Which solvable potential comes closest to a Green–Sellin–Zachor potential?

In the continuum in three dimensions, H = −½∇² + V(r) in atomic units, with V(r) = −(1 + 12/(1 + 1.5(e^(2r) − 1)))/r. With n radial nodes, bound the levels (n = 0, ℓ = 0), (n = 0, ℓ = 1), (n = 0, ℓ = 2) and (n = 2, ℓ = 0) by pointwise comparison with solvable potentials. Errors, in brackets, are relative to the binding energy.

Bounds are rounded outwards (lower ones down, upper ones up). Errors and the gap come from the printed numbers.

Let U be V plus the centrifugal term. If U − W ≥ c everywhere, min–max puts each level above c plus W's level, and U − W ≤ c puts it below. Each c is proved in interval arithmetic, for rounded parameters. Only some of the forms tried are listed. On each side the last is the best, leaving aside any that barely improves on a simpler one. Errors are measured from the middle of the node count's interval.

For n = 0, ℓ = 0, U = −(1 + 12/(1 + 1.5(e^(2r) − 1)))/r, and a validated node count gives −55.155 < E < −55.154.
- The Kratzer form, W = ½[s(s − 1)/r² − b/r], has the level ½[−b²/(2n + 2s)²]. With s = 0.91 and b = 21.3: W = −0.04095/r² − 10.65/r and U − W ≥ −0.12, tightest at r ≈ 0.036 and ∞. Adding ½[−(21.3/1.82)²] ≈ −68.484 gives E ≥ −68.7 (25%).
- The Eckart form, W = ½[s(s − 1)α²/sinh²(αr) − bα coth(αr)], has the level ½[−b²/(2n + 2s)² − α²(n + s)²] if b > 2α(n + s)². With α = 3.3, s = 1 and b = 26: W = −42.9 coth(3.3r) and U − W ≥ 34.496, tightest at r ≈ 0.14. Adding ½[−(26/2)² − 3.3²] ≈ −89.945 gives E ≥ −55.45 (0.54%).
- Coulomb, with s = 1 and b = 25.3: W = −12.65/r and U − W ≤ 26.61, tightest at r ≈ 0.080. Adding ½[−(25.3/2)²] ≈ −80.01 gives E ≤ −53.4 (3.2%).
- Eckart, with α = 2.4, s = 1 and b = 25.7: W = −30.84 coth(2.4r) and U − W ≤ 31.117, tightest at r ≈ 0.068. Adding ½[−(25.7/2)² − 2.4²] ≈ −85.441 gives E ≤ −54.32 (1.5%).
- From above, the search found no gain from moving s away from 1 in the Coulomb form.
The gap is 2.0%. This is how far the two best curves lie from U:
r | 0.022 | 0.053 | 0.11 | 0.19 | 0.31
probability inside r | 2% | 15% | 52% | 85% | 98%
Eckart, below | 1.02 | 0.52 | 0.06 | 0.11 | 1.00
Eckart, above | 2.92 | 0.12 | 0.37 | 1.42 | 2.43

For n = 0, ℓ = 1, U = −(1 + 12/(1 + 1.5(e^(2r) − 1)))/r + 1/r², and a validated node count gives −2.041 < E < −2.040.
- Eckart, with α = 2, s = 1.89 and b = 20.7: W = 3.3642/sinh²(2r) − 20.7 coth(2r) and U − W ≥ 19.993, tightest at r ≈ 0.18 and 0.67. Adding ½[−(20.7/3.78)² − 3.78²] ≈ −22.139 gives E ≥ −2.15 (5.4%).
- Coulomb, with s = 2 and b = 16.8: W = 1/r² − 8.4/r and U − W ≤ 8.102, tightest at r ≈ 0.48. Adding ½[−(16.8/4)²] ≈ −8.820 gives E ≤ −0.71 (65%).
- Eckart, with α = 1.9, s = 2 and b = 22.5: W = 3.61/sinh²(1.9r) − 21.375 coth(1.9r) and U − W ≤ 21.394, tightest at r ≈ 0.34 and ∞. Adding ½[−(22.5/4)² − 3.8²] ≈ −23.040 gives E ≤ −1.64 (20%).

For n = 0, ℓ = 2, U = −(1 + 12/(1 + 1.5(e^(2r) − 1)))/r + 3/r², and a validated node count gives −0.055834 < E < −0.055833.
- Kratzer, with s = 2.06 and b = 1.05: W = 1.0918/r² − 0.525/r and U − W ≥ −0.02957, tightest at r ≈ 8.0. Adding ½[−(1.05/4.12)²] ≈ −0.03248 gives E ≥ −0.0621 (11%).
- The Pöschl–Teller form, W = ½[α²s(s − 1)/sinh²(αr) − α²b(b + 1) sech²(αr)], has the level ½[−α²(b − s − 2n)²] if b > s + 2n. With α = 0.11, s = 1.89 and b = 3.4: W = 0.010176705/sinh²(0.11r) − 0.090508 sech²(0.11r) and U − W ≥ −0.04337, tightest at r ≈ 5.9 and 12. Adding ½[−(0.11·1.51)²] ≈ −0.01379 gives E ≥ −0.0572 (2.4%).
- The oscillator form, W = ½[s(s − 1)/r² + b²r²], has the level ½[b(4n + 2s + 1)]. With s = 3 and b = 0.0232: W = 3/r² + 0.00026912r² and U − W ≤ −0.12201, tightest at r ≈ 12. Adding ½[0.0232·7] ≈ 0.08120 gives E ≤ −0.0408 (27%).
- Pöschl–Teller, with α = 0.078, s = 3 and b = 6.88: W = 0.018252/sinh²(0.078r) − 0.1649202048 sech²(0.078r) and U − W ≤ 0.00009, tightest at r ≈ 10 and ∞. Adding ½[−(0.078·3.88)²] ≈ −0.04580 gives E ≤ −0.0457 (18%).
- Coulomb, with s = 3 and b = 2: W = 3/r² − 1/r and U − W ≤ 0, tightest at r = ∞. Adding ½[−(2/6)²] ≈ −0.055556 gives E ≤ −0.05555 (0.51%).

For n = 2, ℓ = 0, U = −(1 + 12/(1 + 1.5(e^(2r) − 1)))/r, and a validated node count gives −0.2300 < E < −0.2299.
- Eckart, with α = 1.3, s = 0.94 and b = 23.1: W = −0.047658/sinh²(1.3r) − 15.015 coth(1.3r) and U − W ≥ 14.6089, tightest at r ≈ 2.0. Adding ½[−(23.1/5.88)² − 3.822²] ≈ −15.0207 gives E ≥ −0.412 (79%).
- Coulomb, with s = 1 and b = 2: W = −1/r and U − W ≤ 0, tightest at r = ∞. Adding ½[−(2/6)²] ≈ −0.0556 gives E ≤ −0.055 (76%).

By these comparisons, the step from (n = 0, ℓ = 1) up to (n = 2, ℓ = 0) is between 1.22 and 2.10, which proves their order.